Ising model on the breathing pyrochlore lattice, with J₁, J₂, J₃, J₄′, J₅ and J₆

The infinite breathing pyrochlore lattice has sites (0,0,0), (2,2,0), (2,0,2), (0,2,2), repeated with periods (5,5,0), (5,0,5) and (0,5,5), with metric R² = x² + y² + z². Each site has a spin σ = ±1, and H = Σ J σᵢσⱼ, counting each pair once, with couplings labelled by symmetry class.

class | R² | example | pairs per site
1 | 8 | (0,0,0) to (2,2,0) | 3/2
2 | 18 | (−3,−3,0) to (0,0,0) | 3/2
3 | 38 | (0,0,0) to (5,−3,2) | 6
4′ | 50 | (0,0,0) to (5,5,0) | 3
5 | 58 | (7,−3,0) to (0,0,0) | 3
6 | 68 | (0,0,0) to (−8,2,0) | 3

Bound the ground-state energy per site, E₀, for (J₁, J₂, J₃, J₄′, J₅, J₆) = (−6, 1, 1, 1, 1, 1), (−5, 5, 2, 1, −3, 3) and (4, −3, −1, 1, 1, −1).

With spatial averages C = ⟨σᵢσⱼ⟩, the energy per site is E = (3/2)J₁C₁ + (3/2)J₂C₂ + 6J₃C₃ + 3J₄′C₄′ + 3J₅C₅ + 3J₆C₆. An inequality that holds in every state of a small cluster can be averaged over all the cluster's symmetry images. That makes it a linear constraint on these moments in any configuration, periodic or not. Below, a, b, c, … are the values on a cluster's sites, in order, and brackets give the classes of their pairs. Each step adds a constraint that the last optimum violates, and minimizes E again. The steps were picked from a wider search, with the final certificate known.

For (−6, 1, 1, 1, 1, 1), E = −9C₁ + (3/2)C₂ + 6C₃ + 3C₄′ + 3C₅ + 3C₆. Term by term, E ≥ −51/2 at the moments (C₁, C₂, C₃, C₄′, C₅, C₆) = (1, −1, −1, −1, −1, −1).
On the triangle a (7,−3,0), b (0,0,0), c (5,5,0) [bc in class 4′; ab in 5; ac in 6], ⟨(a+b+c)²⟩ = 3 + 2C₄′ + 2C₅ + 2C₆ ≥ 1, as the sum is odd, so L₁ = 1 + C₄′ + C₅ + C₆ ≥ 0. It was −2 at the last optimum; now linear programming gives E ≥ −39/2 at (1, −1, −1, −1, −1, 1).
On the equilateral triangle a (−5,2,−3), b (0,0,0), c (−3,5,2) [all pairs in class 3], (a+b+c)² ≥ 1 gives L₂ = 1 + 3C₃ ≥ 0. It was −2; now E ≥ −31/2 at (1, −1, −1/3, −1, −1, 1).
On (−3,−3,0), (0,0,0), (2,0,2) [bc in 1; ab in 2; ac in 3], (a+b−c)² ≥ 1 gives L₃ = 1 − C₁ + C₂ − C₃ ≥ 0. It was −2/3; now E ≥ −29/2 at (1, −1/3, −1/3, −1, −1, 1).
On (−3,−3,0), (0,0,0), (2,2,0) [bc in 1; ab in 2; ac in 4′], (a−b+c)² ≥ 1 gives L₄ = 1 − C₁ − C₂ + C₄′ ≥ 0. It was −2/3, but (1, −1/3, −1/3, −1/3, −1, 1/3) still reaches −29/2.
On (7,−3,0), (0,0,0), (2,0,2) [bc in 1; ac in 3; ab in 5], (a+b−c)² ≥ 1 gives L₅ = 1 − C₁ − C₃ + C₅ ≥ 0. It was −2/3, but (1, −1/3, −1/3, −1/3, −1/3, −1/3) still reaches −29/2.
On a (−3,0,−3), b (0,0,0), c (−8,2,0), d (−5,5,0), e (0,2,2), f (−3,2,5) [be in 1; ab, cd, ef in 2; ac, ad, ae, bf, de, df in 3; bd, cf in a further class 4, with R² = 50; af, bc, ce in 6], ⟨(a−b+c+d+2e+f)²⟩ = 9 − 4C₁ + 4C₂ + 12C₃ + 4C₆ ≥ 1, so L₆ = 2 − C₁ + C₂ + 3C₃ + C₆ ≥ 0. It was −2/3; now E ≥ −77/6 at (7/9, −5/9, −1/3, −7/9, −5/9, 1/3).
On (5,2,−3), (0,0,0), (5,5,0) [ac in 2; ab in 3; bc in 4′], (a+b+c)² ≥ 1 gives L₇ = 1 + C₂ + C₃ + C₄′ ≥ 0. It was −2/3; now E ≥ −25/2 at (1, −1/3, −1/3, −1/3, −1/3, 1/3).
The certificate is E + 25/2 = (1/2)L₃ + (5/2)L₄ + 3L₅ + 3L₆ + (1/2)L₇, in which no term is negative. From above, a search of periodic cells suggests σ = −1 only where 2x + z ≡ 0, 1, 2, 4, 6, 15, 17, 19 mod 20 (16-site cell). Per cell 0 of 24, 16 of 24, 64 of 96, 32 of 48, 32 of 48 and 16 of 48 pairs are antiparallel, which matches the optimum, so E₀ = −25/2.
Relative to the ordering energy (a uniformly random configuration’s energy minus this one’s), 25/2, the gap went 104%, 56%, 24%, 16%, 16%, 16%, 2.7%, 0, and dropping one constraint reopens it to 2.0% (L₃), 12% (L₄), 16% (L₅), 16% (L₆) or 2.7% (L₇). For general couplings the multipliers are (J₂ − 8J₃ + 2J₄′ − 4J₅ + 10J₆)/2 on L₃, (4J₄′ + 8J₆ − J₂ − 4J₃ − 2J₅)/2 on L₄, 3J₅ on L₅, 3J₆ on L₆, (J₂ + 4J₃ + 2J₄′ + 2J₅ − 8J₆)/2 on L₇ and (12J₃ − 3J₁ − 6J₄′ − 24J₆)/2 on (1 − C₁). Varying J₂ alone, the proof holds for 0 ≤ J₂ ≤ 6. Below 0 the structure is beaten by σ = −1 only where x + y − z ≡ 0 mod 4 (8-site cell), with moments (1, 0, 0, 0, 0, −1).

For (−5, 5, 2, 1, −3, 3), E = −(15/2)C₁ + (15/2)C₂ + 12C₃ + 3C₄′ − 9C₅ + 9C₆. With L₁ to L₇, E ≥ −55/2 at (2/3, −1/3, 0, −2/3, 1, −1).
On the sites of L₅, (a−b+c)² ≥ 1 gives L₈ = 1 − C₁ + C₃ − C₅ ≥ 0. It was −2/3; now E ≥ −51/2 at (0, −1, 0, 0, 1, −1).
On (−3,−3,0), (0,0,0), (−8,0,2) [ab in 2; ac in 3; bc in 6], (a+b+c)² ≥ 1 gives L₉ = 1 + C₂ + C₃ + C₆ ≥ 0. It was −1; now E ≥ −22 at (1/3, −1/3, 1/3, −1, 1, −1).
On (0,0,0), (5,5,0), (2,0,2) [ac in 1; bc in 3; ab in 4′], (a+b−c)² ≥ 1 gives L₁₀ = 1 − C₁ − C₃ + C₄′ ≥ 0. It was −2/3; now E ≥ −21 at (0, 0, 0, −1, 1, −1).
On (0,−3,−3), (7,−3,0), (0,0,0) [ac in 2; ab, bc in 5], (a−b+c)² ≥ 1 gives L₁₁ = 1 + C₂ − 2C₅ ≥ 0. It was −1; now E ≥ −75/4 at (1/2, 0, 0, −1/2, 1/2, −1).
On (0,0,0), (5,5,0), (5,−3,2) [ac in 3; ab in 4′; bc in 6], (a+b+c)² ≥ 1 gives L₁₂ = 1 + C₃ + C₄′ + C₆ ≥ 0. It was −1/2; now E ≥ −18 at (5/7, −1/7, 1/7, −1/7, 3/7, −1).
On the sites of L₁, (a−b+c)² ≥ 1 gives L₁₃ = 1 − C₄′ − C₅ + C₆ ≥ 0. It was −2/7; now E ≥ −231/13 at (9/13, −3/13, 1/13, −3/13, 5/13, −11/13).
On the tetrahedron a (0,0,0), b (0,7,−3), c (−8,5,−3), d (−8,0,2) [cd in 4′; ab in 5; bc, da in 6], one of a = b, b ≠ c, c ≠ d, d ≠ a must fail. Their failure rates obey (1 − C₅)/2 + 2(1 + C₆)/2 + (1 + C₄′)/2 ≥ 1, or L₁₄ = 2 + C₄′ − C₅ + 2C₆ ≥ 0. It was −4/13; now E ≥ −35/2 at (2/3, −1/3, 0, −1/3, 1/3, −2/3).
On a (0,−3,−3), b (−3,0,−3), c (−3,−3,0), d (0,0,0), e (2,2,0) [de in 1; ab, ac, ad, bc, bd, cd in 2; ae, be in 3; ce in 4′], ⟨(a+b+c+d−e)²⟩ = 5 − 2C₁ + 12C₂ − 4C₃ − 2C₄′ ≥ 1, so L₁₅ = 2 − C₁ + 6C₂ − 2C₃ − C₄′ ≥ 0. It was −1/3; now E ≥ −537/31 at (19/31, −9/31, −1/31, −9/31, 11/31, −21/31).
On (5,−5,0), (0,0,0), (2,0,2) [bc in 1; ac in 3; ab in 4], (a−b+c)² ≥ 1 gives 1 − C₁ + C₃ − C₄ ≥ 0. On a (0,−3,−3), b (7,0,−3), c (7,−3,0), d (0,0,0), e (2,2,0) [de in 1; ad, bc in 2; ae, be in 3; ce in 4; ab, ac, bd, cd in 5], ⟨(b+c+e−a−d)²⟩ = 5 − 2C₁ + 4C₂ − 8C₅ + 2C₄ ≥ 1, so 2 − C₁ + 2C₂ − 4C₅ + C₄ ≥ 0. Adding these two cancels C₄ and leaves L₁₆ = 3 − 2C₁ + 2C₂ + C₃ − 4C₅ ≥ 0. It was −8/31; now E ≥ −69/4 at (3/4, −1/4, 0, −1/4, 1/4, −3/4).
The certificate is E + 69/4 = (207/32)L₈ + (33/8)L₉ + (33/16)L₁₂ + (45/32)L₁₄ + (15/32)L₁₅ + (9/32)L₁₆. Take σ = −1 only at (5,2,−3), (2,5,−3), (−3,−3,0), (0,0,0), (2,2,0), (−5,5,0), (2,0,2), (0,2,2), (7,5,2), (5,7,2), (0,−5,5), (2,−3,5), (−5,0,5), (−3,2,5), (0,−3,7), (−3,0,7), with periods (10,10,0), (10,0,10), (0,10,10) (32-site cell). Per cell 6 of 48, 30 of 48, 96 of 192, 60 of 96, 36 of 96 and 84 of 96 pairs are antiparallel, which matches the optimum, so E₀ = −69/4.
Relative to the ordering energy, 69/4, the gap went 59%, 48%, 28%, 22%, 8.7%, 4.3%, 3.0%, 1.4%, 0.42%, 0, and dropping one constraint reopens it to 5.1% (L₈), 4.3% (L₉), 1.9% (L₁₂), 1.3% (L₁₄) or 0.42% (L₁₆). Dropping just L₁₅ costs nothing. As C₅ = 1/4 + (21/32)L₈ − (1/8)L₉ + (3/16)L₁₂ − (1/32)L₁₄ + (5/32)L₁₅ − (13/32)L₁₆, any configuration within ε of E₀ has 1/4 − (13/9)ε ≤ C₅ ≤ 1/4 + (1/3)ε.

For (4, −3, −1, 1, 1, −1), E = 6C₁ − (9/2)C₂ − 6C₃ + 3C₄′ + 3C₅ − 3C₆. With L₁ to L₁₆, E ≥ −51/2 at (−1, 1, 1, −1, −1, 1).
On the sites of L₃, (b+c−a)² ≥ 1 gives L₁₇ = 1 + C₁ − C₂ − C₃ ≥ 0. It was −2; now E ≥ −63/4 at (−1, −1/2, 1/2, −1, −1, 1).
On the sites of L₁₁, (a+b+c)² ≥ 1 gives L₁₈ = 1 + C₂ + 2C₅ ≥ 0. It was −3/2; now E ≥ −27/2 at (−1, 1/3, −1/3, −1, −2/3, 1).
On (0,0,0), (−8,2,0), (0,2,2) [ac in 1; ab, bc in 6], (a−b+c)² ≥ 1 gives L₁₉ = 1 + C₁ − 2C₆ ≥ 0. It was −2; now E ≥ −153/14 at (−1/7, 3/7, 3/7, −5/7, −5/7, 3/7).
On the sites of L₇, (b+c−a)² ≥ 1 gives L₂₀ = 1 − C₂ − C₃ + C₄′ ≥ 0. It was −4/7; now E ≥ −51/5 at (−4/5, −2/5, 3/5, −4/5, −3/10, 1/10).
On (0,0,0), (2,2,0), (2,0,2) [all pairs in class 1], (a+b+c)² ≥ 1 gives L₂₁ = 1 + 3C₁ ≥ 0. It was −7/5; now E ≥ −19/2 at (−1/3, 1, −1/3, −1/3, −1, 1/3).
On (−3,0,−3), (0,0,0), (−5,5,0) [ab in 2; ac in 3; bc in 4], (a−b+c)² ≥ 1 gives 1 − C₂ + C₃ − C₄ ≥ 0. On a (−3,−3,0), b (0,0,0), c (−8,2,0), d (−8,0,2), e (0,2,2) [be, cd in 1; ab in 2; ad, ae in 3; ac in 4; bc, bd, ce, de in 6], ⟨(a−b+c+d−e)²⟩ = 5 + 4C₁ − 2C₂ − 8C₆ + 2C₄ ≥ 1, so 2 + 2C₁ − C₂ − 4C₆ + C₄ ≥ 0. Adding these two cancels C₄ and leaves L₂₂ = 3 + 2C₁ − 2C₂ + C₃ − 4C₆ ≥ 0. It was −4/3, but (−1/3, 5/9, 1/9, −1/3, −7/9, 1/3) still reaches −19/2.
On a (−3,2,−5), b (−3,0,−3), c (0,0,0), d (2,2,0), e (−5,5,0) [ab, cd in 1; bc in 2; ac, ae, bd, be in 3; ad, ce in 4; de in 5], ⟨(c+d+e−a−b)²⟩ = 5 + 4C₁ − 2C₂ − 8C₃ + 2C₅ ≥ 1, so L₂₃ = 2 + 2C₁ − C₂ − 4C₃ + C₅ ≥ 0. It was −4/9; now E ≥ −91/10 at (−1/3, 11/15, −1/15, −1/3, −13/15, 1/5).
On a (−3,−3,0), b (0,0,0), c (2,2,0), d (2,0,2), e (0,2,2) [bc, bd, be, cd, ce, de in 1; ab in 2; ad, ae in 3; ac in 4′], ⟨(b+c+d+e−a)²⟩ = 5 + 12C₁ − 2C₂ − 4C₃ − 2C₄′ ≥ 1, so L₂₄ = 2 + 6C₁ − C₂ − 2C₃ − C₄′ ≥ 0. It was −4/15; now E ≥ −741/82 at (−13/41, 21/41, 1/41, −19/41, −31/41, 14/41).
On a (0,−3,−3), b (7,0,−3), c (5,−5,0), d (2,2,0), e (2,0,2) [de in 1; ac, ad, ae, bc, bd, ce in 3; be in 4; ab, cd in 5], ⟨(c+d+e−a−b)²⟩ = 5 + 2C₁ − 8C₃ + 4C₅ − 2C₄ ≥ 1, so 2 + C₁ − 4C₃ + 2C₅ − C₄ ≥ 0. On a (5,−5,0), b (7,−3,0), c (0,0,0), d (2,2,0), e (5,0,5) [ab, cd in 1; be, de in 3; ac, bd in 4; ae, ce in 4′; ad, bc in 5], ⟨(a+b+c+d+e)²⟩ = 5 + 4C₁ + 4C₃ + 4C₄′ + 4C₅ + 4C₄ ≥ 1, so 1 + C₁ + C₃ + C₄′ + C₅ + C₄ ≥ 0. Adding these two cancels C₄ and leaves L₂₅ = 3 + 2C₁ − 3C₃ + C₄′ + 3C₅ ≥ 0. It was −18/41; now E ≥ −69/8 at (−2/7, 15/28, 1/14, −11/28, −17/28, 5/14).
The certificate is E + 69/8 = (39/16)L₂₀ + (3/4)L₂₂ + (3/16)L₂₃ + (3/8)L₂₄ + (15/16)L₂₅. Take σ = −1 only at (−3,0,−3), (−3,−3,0), (0,0,0), (−8,2,0), (−5,5,0), (−8,0,2), (0,2,2), (−3,5,2), (5,7,2), (−5,0,5), (−3,2,5), (0,5,5), (2,7,5), (0,−3,7), (5,2,7), (2,5,7), with periods (10,10,0), (10,0,10), (0,10,10) (32-site cell). Per cell 30 of 48, 6 of 48, 96 of 192, 60 of 96, 84 of 96 and 36 of 96 pairs are antiparallel, and the moments are (−1/4, 3/4, 0, −1/4, −3/4, 1/4), so E₀ = −69/8.
Relative to the ordering energy, 69/8, the gap went 196%, 83%, 57%, 27%, 18%, 10%, 10%, 5.5%, 4.8%, 0, and dropping one constraint reopens it to 12% (L₂₀), 10% (L₂₂), 0.87% (L₂₃), 1.4% (L₂₄) or 4.8% (L₂₅). The simpler choice of σ = −1 only at (0,−3,−3), (−3,0,−3), (−3,−3,0), (0,0,0), (−8,2,0), (0,−8,2), (−8,0,2), (0,2,2), (−3,5,2), (−3,2,5), (0,5,5), (0,0,10), with periods (10,5,−5), (10,−5,5), (5,10,5) (24-site cell) has moments (−1/3, 1/3, 1/9, −5/9, −4/9, 2/9), so the certificate's nonzero terms are L₂₂ = 8/9, L₂₃ = 1/9 and L₂₅ = 1/9, and it lies (3/4)·(8/9) + (3/16)·(1/9) + (15/16)·(1/9) = 19/24 above the lower bound.

The searches whose results were kept took 2 s.